A sum of squares for two coupled anharmonic coordinates

(a) A particle in two dimensions has H = −∇² + V with V = x⁴/2 + 2x²y² + y⁴/2 − xy²/4 (ħ²/2m = 1). E₀ is its lowest energy. Enclose E₀ between a sum of squares and a Gaussian.
(b) As in (a), with V = x⁴/2 + 2x²y² + 4y⁴ − xy²/4.
(c) As in (a), with V = x⁴/2 + 2x²y² + 9y⁴ − xy²/4.

Bounds are rounded outwards (lower ones down, upper ones up). Gaps and percentages come from the rounded numbers as printed.

(a) For any real vector field W, H = ΣAᵢ†Aᵢ + U with Aᵢ = ∂ᵢ + Wᵢ and U = V + div W − |W|². So E₀ ≥ min U.

W = (x, y) has div W = 2 and |W|² = x² + y², so
  U = x⁴/2 + 2x²y² + y⁴/2 − xy²/4 − x² − y² + 2
    = (1/2)(x² + 11y²/12 − 121/120)² + (23/288)(y² − 133/230)² + (13/12)(xy − 3y/26)² + x²/120 + 7y²/3120 + 2527/1725
and E₀ ≥ 2527/1725 > 1.46.

Upper bound. Let ψ² be Gaussian with variances (α, β) and mean (x₀, 0), so that its kinetic energy is 1/(4α) + 1/(4β). Here ⟨V⟩ = x₀⁴/2 + 3x₀²α + 3α²/2 + 2x₀²β + 2αβ + 3β²/2 − x₀β/4. With α = 1/3, β = 1/3 and x₀ = 0, E₀ ≤ (3/4 + 3/4) + (1/6 + 2/9 + 1/6) = 37/18 < 2.06.

So 1.46 ≤ E₀ ≤ 2.06, a gap of 30% of the zero-point energy (2.00). Numerically (uncertified) E₀ ≈ 2.000. On the same scale the lower bound misses it by 27%, and the upper by 3.0%.

(b) W = (x, y) has div W = 2 and |W|² = x² + y², so
  U = x⁴/2 + 2x²y² + 4y⁴ − xy²/4 − x² − y² + 2
    = (1/2)(x² + y² − 1)² + (7/2)(y² − 1/7)² + (xy − y/8)² + 63y²/64 + 10/7
and E₀ ≥ 10/7 > 1.428.

W = (x, 7y/4) has div W = 11/4 and |W|² = x² + 49y²/16, so
  U = x⁴/2 + 2x²y² + 4y⁴ − xy²/4 − x² − 49y²/16 + 11/4
    = (1/2)(x² + 7y²/4 − 1)² + (79/32)(y² − 25/79)² + (1/4)(xy − y/2)² + 3y²/16 + 5063/2528
and E₀ ≥ 5063/2528 > 2.002.

W = (x, 11y/6) has div W = 17/6 and |W|² = x² + 121y²/36, so
  U = x⁴/2 + 2x²y² + 4y⁴ − xy²/4 − x² − 121y²/36 + 17/6
    = (1/2)(x² + 2y² − 7/6)² + 2(y² − x/16 − 37/144)² + (61/384)(x − 37/183)² + 79619/39528
and E₀ ≥ 79619/39528 > 2.014.

Upper bound. Here ⟨V⟩ = x₀⁴/2 + 3x₀²α + 3α²/2 + 2x₀²β + 2αβ + 12β² − x₀β/4. With α = 2/5, β = 1/5 and x₀ = 0, E₀ ≤ (5/8 + 5/4) + (6/25 + 4/25 + 12/25) = 551/200 = 2.755.

So 2.014 ≤ E₀ ≤ 2.755, a gap of 27% of the zero-point energy. Numerically (uncertified) E₀ ≈ 2.7087. On the same scale the lower bounds 1.428, 2.002 and 2.014 miss it by 47%, 26% and 26%, and the upper by 1.7%.

(c) W = (x, y) has div W = 2 and |W|² = x² + y², so
  U = x⁴/2 + 2x²y² + 9y⁴ − xy²/4 − x² − y² + 2
    = (1/2)(x² + y² − 1)² + (17/2)(y² − 1/17)² + (xy − y/8)² + 63y²/64 + 25/17
and E₀ ≥ 25/17 > 1.47.

W = (x, 2y) has div W = 3 and |W|² = x² + 4y², so
  U = x⁴/2 + 2x²y² + 9y⁴ − xy²/4 − x² − 4y² + 3
    = (1/2)(x² + 7y²/4 − 1)² + (239/32)(y² − 40/239)² + (1/4)(xy − y/2)² + 3y²/16 + 1095/478
and E₀ ≥ 1095/478 > 2.29.

Upper bound. Here ⟨V⟩ = x₀⁴/2 + 3x₀²α + 3α²/2 + 2x₀²β + 2αβ + 27β² − x₀β/4. With α = 1/3, β = 1/6 and x₀ = 0, E₀ ≤ (3/4 + 3/2) + (1/6 + 1/9 + 3/4) = 59/18 < 3.28.

So 2.29 ≤ E₀ ≤ 3.28, a gap of 31% of the zero-point energy. Numerically (uncertified) E₀ ≈ 3.193. On the same scale the lower bounds 1.47 and 2.29 miss it by 54% and 28%, and the upper by 2.7%.